Density-matrix bounds for InF as its bond stretches, (8e, 7o)

The bond length is set to r = 1.7, 2, 2.4, 2.9, 3.4, 4 and 5 Å. At each point H is the Coulomb Hamiltonian of 8 electrons in the 7 natural orbitals of a ¹A₁ CASSCF/def2-SVP (core potential on In) solution, with 11 inner orbitals (6 a₁, 1 a₂, 2 b₁, 2 b₂) kept full. This finite model is defined by its integrals in double precision, and its lower bounds say nothing about the continuum.

Orbitals at 2 Å (C2v labels; main atomic weights; outer means beyond the valence shells):
1 (a₁): F 2sσ
2 (b₁), 3 (b₂): F 2pπ
4 (a₁): σ on F; F 2p 84%, In 5p 10%
5 (a₁): partly outer F pσ
6 (b₁), 7 (b₂): outer F pπ

E(r) is H's lowest singlet eigenvalue, in millihartree (mEh) from −288.618 hartree. The correlation energy will mean its depth below the restricted Hartree–Fock solution of H that is reached from Φ, the closed-shell determinant of these orbitals with most weight in that state. How do the lower bounds hold up along this path, and do MP2 or coupled cluster fall below them?

Energy bounds are rounded outwards (lower ones down, upper ones up), and MP2, CCSD and CCSD(T) energies towards E. The bounds' gaps, and the percentages that follow, come from the printed numbers.

⟨H⟩ is linear in the one- and two-electron density matrices (the moments), so its minimum under conditions that every state obeys is a lower bound, here certified in interval arithmetic. The minimizing moments are called the optimum. With annihilators a, occupations n = a†a and their total N, ⟨B†B⟩ ≥ 0 for any linear combination B of monomials aa (D), a†a† (Q) or a†a (G). For aaa (T1) or a†aa (T2), the three-electron terms cancel in ⟨B†B + BB†⟩ ≥ 0. The moments are spin-invariant, and obey the sum rules ⟨X(N − 8)⟩ = ⟨XS_z⟩ = 0 for X = 1 or a†a.

Full CI gives the trial state Ψ (¹A₁), which is numerically exact, so the gaps below are the lower bounds' own slack.
r | natural occupations | weight of Φ | correlation energy | E ≤
1.7 Å | 2.00 1.98 1.98 1.98 0.02 0.02 0.02 | 0.97 | 96.2 | −46.586
2 Å | 2.00 1.98 1.98 1.98 0.02 0.02 0.02 | 0.97 | 101 | −100.585
2.4 Å | 2.00 1.98 1.98 1.97 0.03 0.02 0.02 | 0.97 | 103 | −67.906
2.9 Å | 2.00 1.98 1.98 1.97 0.03 0.02 0.02 | 0.97 | 102 | −9.514
3.4 Å | 2.00 1.98 1.98 1.97 0.03 0.02 0.02 | 0.97 | 101 | 36.184
4 Å | 2.00 1.98 1.98 1.97 0.03 0.02 0.02 | 0.97 | 101 | 74.628
5 Å | 2.00 1.99 1.99 1.24 0.76 0.01 0.01 | 0.61 | 154 | 94.072

Lower bounds, with each gap as a share of the correlation energy:
r | DQ | DQG | DQG+T1 | DQG+T1+T2
1.7 Å | −526 (498%) | −48.400 (1.9%) | −48.090 (1.6%) | −46.774 (0.20%)
2 Å | −605 (499%) | −102.59 (2.0%) | −102.268 (1.7%) | −100.805 (0.22%)
2.4 Å | −580 (497%) | −70.06 (2.1%) | −69.686 (1.7%) | −68.143 (0.23%)
2.9 Å | −511 (492%) | −11.72 (2.2%) | −11.298 (1.7%) | −9.744 (0.23%)
3.4 Å | −454 (485%) | 33.98 (2.2%) | 34.435 (1.7%) | 35.965 (0.22%)
4 Å | −408 (478%) | 72.34 (2.3%) | 72.885 (1.7%) | 74.417 (0.21%)
5 Å | −336 (279%) | 90.18 (2.5%) | 92.160 (1.2%) | 93.978 (0.061%)
mean seconds | 0.05 | 0.1 | 0.2 | 0.9

Next is the DQG optimum, uncertified. An eigenvalue is the least value of a condition's mean square over B with coefficients of norm 1 (– if above −10⁻⁵).
r | DQG gap | largest difference from Ψ's occupations | T1 eigenvalue | T2 eigenvalue | gap closed by T1
1.7 Å | 1.814 | 0.0009 | −0.00032 | −0.00047 | 17%
2 Å | 2.005 | 0.0012 | −0.00034 | −0.00051 | 16%
2.4 Å | 2.154 | 0.0020 | −0.00042 | −0.00064 | 17%
2.9 Å | 2.206 | 0.0023 | −0.00048 | −0.00068 | 19%
3.4 Å | 2.204 | 0.0025 | −0.00051 | −0.0010 | 21%
4 Å | 2.288 | 0.0029 | −0.00074 | −0.0016 | 24%
5 Å | 3.892 | 0.014 | −0.0016 | −0.0034 | 51%

At 2 Å, Ψ has the leading weights |2222000⟩ 0.970, |2121110⟩ 0.0060, |2211101⟩ 0.0060 (digits are occupations of that point's natural orbitals, in order). The DQG optimum violates T2, for example on orbitals 1 [F 2sσ] and 6 [outer F pπ]. For B = a†₁↓a₆↑a₁↑ (braces are anticommutators), {B†, B} = n₁↑(1−n₁↓)n₆↑ + (1−n₁↑)n₁↓(1−n₆↑) = n₁↓ − n₁↑n₁↓ + n₁↑n₆↑ − n₁↓n₆↑ has the mean 0.00003 in Ψ, but −0.00008 in that optimum. Alone, this inequality gives E ≥ −102.551, closing 1.9% of the gap.

That optimum also violates T1, for example on orbitals 1 [F 2sσ], 2 [F 2pπ] and 6 [outer F pπ]. Take B₁ = a₆↑a₁↓a₁↑ and B₂ = a₆↑a₂↓a₂↑.
rounded mean of | Ψ | DQG
{B₁†, B₁} = n₁↑n₁↓n₆↑ + (1−n₁↑)(1−n₁↓)(1−n₆↑) = 1 − n₁↑ − n₁↓ − n₆↑ + n₁↑n₁↓ + n₁↑n₆↑ + n₁↓n₆↑ | 0.00960 | 0.00983
{B₂†, B₂} = n₂↑n₂↓n₆↑ + (1−n₂↑)(1−n₂↓)(1−n₆↑) | 0.00029 | 0.00000
{B₁†, B₂} = [n₆↑ + (1−n₆↑)]a†₁↑a†₁↓a₂↓a₂↑ = a†₁↑a†₁↓a₂↓a₂↑ | 0.00063 | 0.00081
In the last column B₂ has a mean square of about zero, which by Cauchy–Schwarz leaves no room for such a cross term. For B = B₁ − 8B₂, ⟨B†B + BB†⟩ = 0.00983 + 64×0.00000 − 16×0.00081 = −0.00313, against 0.01808 in Ψ. Alone, this 2×2 block gains next to nothing.

At 5 Å, where the DQG gap is largest in mEh, Ψ has the leading weights |2222000⟩ 0.613, |2220200⟩ 0.376, |2112011⟩ 0.0028. The DQG optimum violates T2, for example on orbitals 3 [F 2pπ] and 6, 7 [outer F pπ]. For B = a†₆↓a₇↑a₃↑, {B†, B} = n₃↑(1−n₆↓)n₇↑ + (1−n₃↑)n₆↓(1−n₇↑) = n₆↓ − n₃↑n₆↓ + n₃↑n₇↑ − n₆↓n₇↑ has the mean 0.0002 in Ψ, but −0.0005 in that optimum. Alone, this inequality gives E ≥ 90.23, closing 1.3% of the gap.

That optimum also violates T1, for example on orbitals 2 [F 2pπ] and 6 [outer F pπ]. For B = a₆↑a₂↓a₂↑, {B†, B} = n₂↑n₂↓n₆↑ + (1−n₂↑)(1−n₂↓)(1−n₆↑) = 1 − n₂↑ − n₂↓ − n₆↑ + n₂↑n₂↓ + n₂↑n₆↑ + n₂↓n₆↑ has the mean 0.0001 in Ψ, but −0.0005 in that optimum. Alone, this inequality gives E ≥ 90.20, closing 0.5% of the gap.

MP2, CCSD (iterated from the CISD amplitudes) and CCSD(T) are floating-point values for the same H, on the restricted Hartree–Fock solution that Φ relaxes to. A value below a lower bound is marked with the first rung that shows it. Unmarked values lie above E.
r | HOMO–LUMO gap (hartree) | MP2 | CCSD | CCSD(T)
1.7 Å | 1.72 | −46.92 < DQG+T1+T2 | −45.85 | −46.28
2 Å | 1.54 | −101.52 < DQG+T1+T2 | −99.73 | −100.22
2.4 Å | 1.38 | −69.39 < DQG+T1+T2 | −66.99 | −67.51
2.9 Å | 1.25 | −11.31 < DQG+T1 | −8.64 | −9.12
3.4 Å | 1.15 | 34.0 < DQG+T1 | 37.02 | 36.58
4 Å | 1.02 | 71.4 < DQG | 75.51 | 75.02
5 Å | 0.15 | 153.6 | 102.3 | −187.8 < DQG
MP2 is below this H's exact energy at 1.7 Å, 2 Å, 2.4 Å, 2.9 Å, 3.4 Å and 4 Å, at 4 Å by at least 74.417 − 71.4 = 3.017 mEh (3.0% of the correlation energy). CCSD(T) is below this H's exact energy at 5 Å, by at least 93.978 − (−187.8) = 281.778 mEh (183% of the correlation energy).

One point's lower bound and another's upper bound enclose E(5 Å) − E(2 Å), which the trial energies put at 194.657.
conditions | at least | at most | width over that
DQG | 90.18 − (−100.585) = 190.765 | 94.072 − (−102.59) = 196.662 | 3.0%
DQG+T1 | 92.160 − (−100.585) = 192.745 | 94.072 − (−102.268) = 196.34 | 1.8%
DQG+T1+T2 | 93.978 − (−100.585) = 194.563 | 94.072 − (−100.805) = 194.877 | 0.16%
DQG proves that 2 Å is the lowest of these points in this orbital space, whereas DQ cannot rule out 1.7 Å, 2.4 Å, 2.9 Å, 3.4 Å, 4 Å or 5 Å.